A one-dimensional atom A₂B₂C with contact forces

The real line holds two bosons A of mass 2 and charge −1, two bosons B of mass 1 and charge −1 and a fixed centre C of charge 2. H = Σpᵢ²/2mᵢ + Σgᵢⱼδ(xᵢ − xⱼ) over ten pairs (ħ = 1), with the charges' products g(AA) = 1, g(AB) = 1, g(AC) = −2, g(BB) = 1 and g(BC) = −2. Is A₂B₂C stable, and where is the bottom E of its spectrum?

Decimal bounds are rounded outwards (lower ones down, upper ones up). Percentages come from the printed bounds.

A pair of reduced mass μ has the cusp exp(−κ|x|), with κ = −μg: κ(AA) = −1 × 1 = −1, κ(AB) = −1 × 2/3 = −2/3, κ(AC) = 2 × 2 = 4, κ(BB) = −1 × 1/2 = −1/2 and κ(BC) = 2 × 1 = 2. So AC is bound at −½ × 4 × 2 = −4 and BC is bound at −½ × 2 × 2 = −2.

Share each particle's kinetic energy equally among its attractive pairs (one for A, one for B), which then have reduced masses μ(AC) = 2 and μ(BC) = 1. Dropping the AA, AB and BB repulsion leaves E ≥ −Σμg²/2 = −12.

Barta: E is at least the least Hψ/ψ of any positive ψ. The product ψ of the ten cusps cancels every δ, and decays in each gap at the rate a = Σκ of the pairs spanning it. With vᵢ = −∂ᵢ ln ψ/mᵢ, the 16 orderings up to reflection have
ordering | a | v | Hψ/ψ = −Σ½mv² | probability, rounded to sum to 1
AABBC | 5/3, 16/3, 49/6, 12 | −5/6, −11/6, −17/6, −23/6, 0 | −185/12 | 0.0002
AABCB | 5/3, 16/3, 49/6, 1/6 | −5/6, −11/6, −17/6, 0, 1/6 | −97/12 | 0.0162
AACBB | 5/3, 16/3, 4/3, 1/6 | −5/6, −11/6, 0, 7/6, 1/6 | −19/4 | 0.0991
ABABC | 5/3, 19/6, 49/6, 12 | −5/6, −3/2, −5/2, −23/6, 0 | −185/12 | 0.0004
ABACB | 5/3, 19/6, 49/6, 1/6 | −5/6, −3/2, −5/2, 0, 1/6 | −97/12 | 0.0272
ABBAC | 5/3, 19/6, 17/3, 12 | −5/6, −3/2, −5/2, −19/6, 0 | −539/36 | 0.0005
ABBCA | 5/3, 19/6, 17/3, 5/3 | −5/6, −3/2, −5/2, 0, 5/6 | −203/36 | 0.0039
ABCAB | 5/3, 19/6, 19/6, 1/6 | −5/6, −3/2, 0, 3/2, 1/6 | −49/12 | 0.0703
ABCBA | 5/3, 19/6, 19/6, 5/3 | −5/6, −3/2, 0, 3/2, 5/6 | −131/36 | 0.0035
ACABB | 5/3, 17/3, 4/3, 1/6 | −5/6, 0, 13/6, 7/6, 1/6 | −73/12 | 0.0933
ACBAB | 5/3, 17/3, 19/6, 1/6 | −5/6, 0, 5/2, 3/2, 1/6 | −73/12 | 0.0393
BAABC | 1/6, 19/6, 49/6, 12 | −1/6, −3/2, −5/2, −23/6, 0 | −571/36 | 0.0038
BAACB | 1/6, 19/6, 49/6, 1/6 | −1/6, −3/2, −5/2, 0, 1/6 | −307/36 | 0.2725
BABAC | 1/6, 19/6, 17/3, 12 | −1/6, −3/2, −5/2, −19/6, 0 | −185/12 | 0.0055
BACAB | 1/6, 19/6, 19/6, 1/6 | −1/6, −3/2, 0, 3/2, 1/6 | −163/36 | 0.3514
BBAAC | 1/6, 4/3, 17/3, 12 | −1/6, −7/6, −13/6, −19/6, 0 | −185/12 | 0.0129
The least value, in BAABC, proves E ≥ −571/36 ≥ −15.8612. The probabilities go as 1/Πa, halved for ABCBA and BACAB with no separate mirror image, and averaging with their unrounded values gives E ≤ −6.2259.

The v need not be a gradient. Squaring ∂ᵢ + mᵢvᵢ proves E ≥ −max Σ½mv² whenever the separation speeds of two neighbours, before and after their exchange, add up to at least −2g: −2 for AA, −2 for AB, 4 for AC, −2 for BB and 4 for BC. The centre C keeps v = 0. The optimum rounds to this, with v reversed and negated in mirror images.
ordering | v | Σ½mv²
AABBC | 0, −0.45, −2.01, −3.01, 0 | 6.7526
AABCB | −0.44, −1.44, −2.83, 0, 0.99 | 6.7617
AACBB | −1.16, −2.16, 0, 1.17, 0.17 | 6.7101
ABABC | −0.01, −0.81, −1.25, −3.13, 0 | 6.7891
ABACB | −0.56, −1.58, −2.19, 0, 0.87 | 6.73635
ABBAC | 0.01, −0.96, −1.96, −2.08, 0 | 6.7081
ABBCA | −0.21, −1.16, −2.16, 0, 1.92 | 6.7361
ABCAB | −1.24, −1.93, 0, 1.81, 0.35 | 6.7374
ABCBA | −1.3, −1.84, 0, 1.84, 1.3 | 6.7656
ACABB | −1.75, 0, 1.84, 0.79, 0 | 6.76015
ACBAB | −1.83, 0, 2.07, 1.12, 0.07 | 6.7482
BAABC | 0.01, −0.39, −1.39, −3.04, 0 | 6.70505
BAACB | −0.22, −1.2, −2.2, 0, 0.96 | 6.765
BABAC | 0, −0.62, −1.82, −2.17, 0 | 6.7495
BACAB | −0.49, −1.8, 0, 1.8, 0.49 | 6.7201
BBAAC | 0, −0.45, −1.25, −2.25, 0 | 6.72625
In BAACB, for instance, BA has −0.98 − 1.02 = −2 with ABACB, AA has 2 × (−1) = −2, AC has 2.2 + 1.8 = 4 with BACAB and CB has 0.96 + 3.04 = 4 with BAABC. Hence E ≥ −6.7891.

For an upper bound, let the rate in a gap depend freely on the two groups that it separates: a = 2.3 for A–AB₂C, 0.26 for B–A₂BC, 10.3 for C–A₂B₂, 6.1 for A₂–B₂C, 3.5 for AB–ABC, 5.3 for AC–AB₂, 1.3 for B₂–A₂C and 8 for BC–A₂B.
ordering | probability | v | Σ½mv² | contacts Σga
AABBC | 0.0004 | −1.15, −1.9, −1.9, −2.3, 0 | 9.383 | 2.3 + 6.1 + 8 − 20.6 = −4.2
AABCB | 0.0170 | −1.15, −1.9, −1.9, 0, 0.26 | 6.771 | 2.3 + 6.1 − 16 − 0.52 = −8.12
AACBB | 0.1046 | −1.15, −1.9, 0, 1.04, 0.26 | 5.507 | 2.3 − 12.2 − 2.6 + 0.26 = −12.24
ABABC | 0.0007 | −1.15, −1.2, −2.25, −2.3, 0 | 9.750 | 2.3 + 3.5 + 8 − 20.6 = −6.8
ABACB | 0.0296 | −1.15, −1.2, −2.25, 0, 0.26 | 7.139 | 2.3 + 3.5 − 16 − 0.52 = −10.72
ABBAC | 0.0011 | −1.15, −1.2, −1.8, −2.5, 0 | 9.913 | 2.3 + 3.5 + 5.3 − 20.6 = −9.5
ABBCA | 0.0051 | −1.15, −1.2, −1.8, 0, 1.15 | 4.985 | 2.3 + 3.5 − 10.6 − 4.6 = −9.4
ABCAB | 0.0677 | −1.15, −1.2, 0, 1.62, 0.26 | 4.701 | 2.3 − 7 − 7 + 0.26 = −11.44
ABCBA | 0.0038 | −1.15, −1.2, 0, 1.2, 1.15 | 4.085 | 2.3 − 7 − 7 + 2.3 = −9.4
ACABB | 0.1204 | −1.15, 0, 2, 1.04, 0.26 | 5.897 | −4.6 − 10.6 + 1.3 + 0.26 = −13.64
ACBAB | 0.0447 | −1.15, 0, 1.8, 1.62, 0.26 | 5.601 | −4.6 − 10.6 + 3.5 + 0.26 = −11.44
BAABC | 0.0066 | −0.26, −1.62, −2.25, −2.3, 0 | 10.37 | 0.26 + 3.5 + 8 − 20.6 = −8.84
BAACB | 0.2620 | −0.26, −1.62, −2.25, 0, 0.26 | 7.755 | 0.26 + 3.5 − 16 − 0.52 = −12.76
BABAC | 0.0100 | −0.26, −1.62, −1.8, −2.5, 0 | 10.53 | 0.26 + 3.5 + 5.3 − 20.6 = −11.54
BACAB | 0.2994 | −0.26, −1.62, 0, 1.62, 0.26 | 5.316 | 0.26 − 7 − 7 + 0.26 = −13.48
BBAAC | 0.0269 | −0.26, −1.04, −2, −2.5, 0 | 10.82 | 0.26 + 1.3 + 5.3 − 20.6 = −13.74
The unrounded entries give E ≤ −6.3540, and sums of 3, 8 and 24 such functions, with identical particles told apart and then symmetrized, give −6.3911, −6.4475 and −6.4859 (4.6 s).

Against E ≤ −6.4859, relative gaps are 85% for shared kinetic energy, 145% for Barta and 3.9% for the unrounded v, whose bound is −6.7407 (40 ms). Dropping the AA repulsion lowers that to −8.239. Dropping the AB repulsion lowers that to −9.540. Dropping the BB repulsion lowers that to −6.953.

The same bound on the fragments gives thresholds of at least −6.6392 for B + A₂BC, at least −6.3776 for B₂ + A₂C, at least −5.3658 for A + AB₂C, at least −4.9262 for AB + ABC, −4 for AC + AB₂, at least −3.1888 for A₂ + B₂C, −2 for BC + A₂B and 0 for C + A₂B₂. The upper bound is not below the value for B + A₂BC, so stability is left open.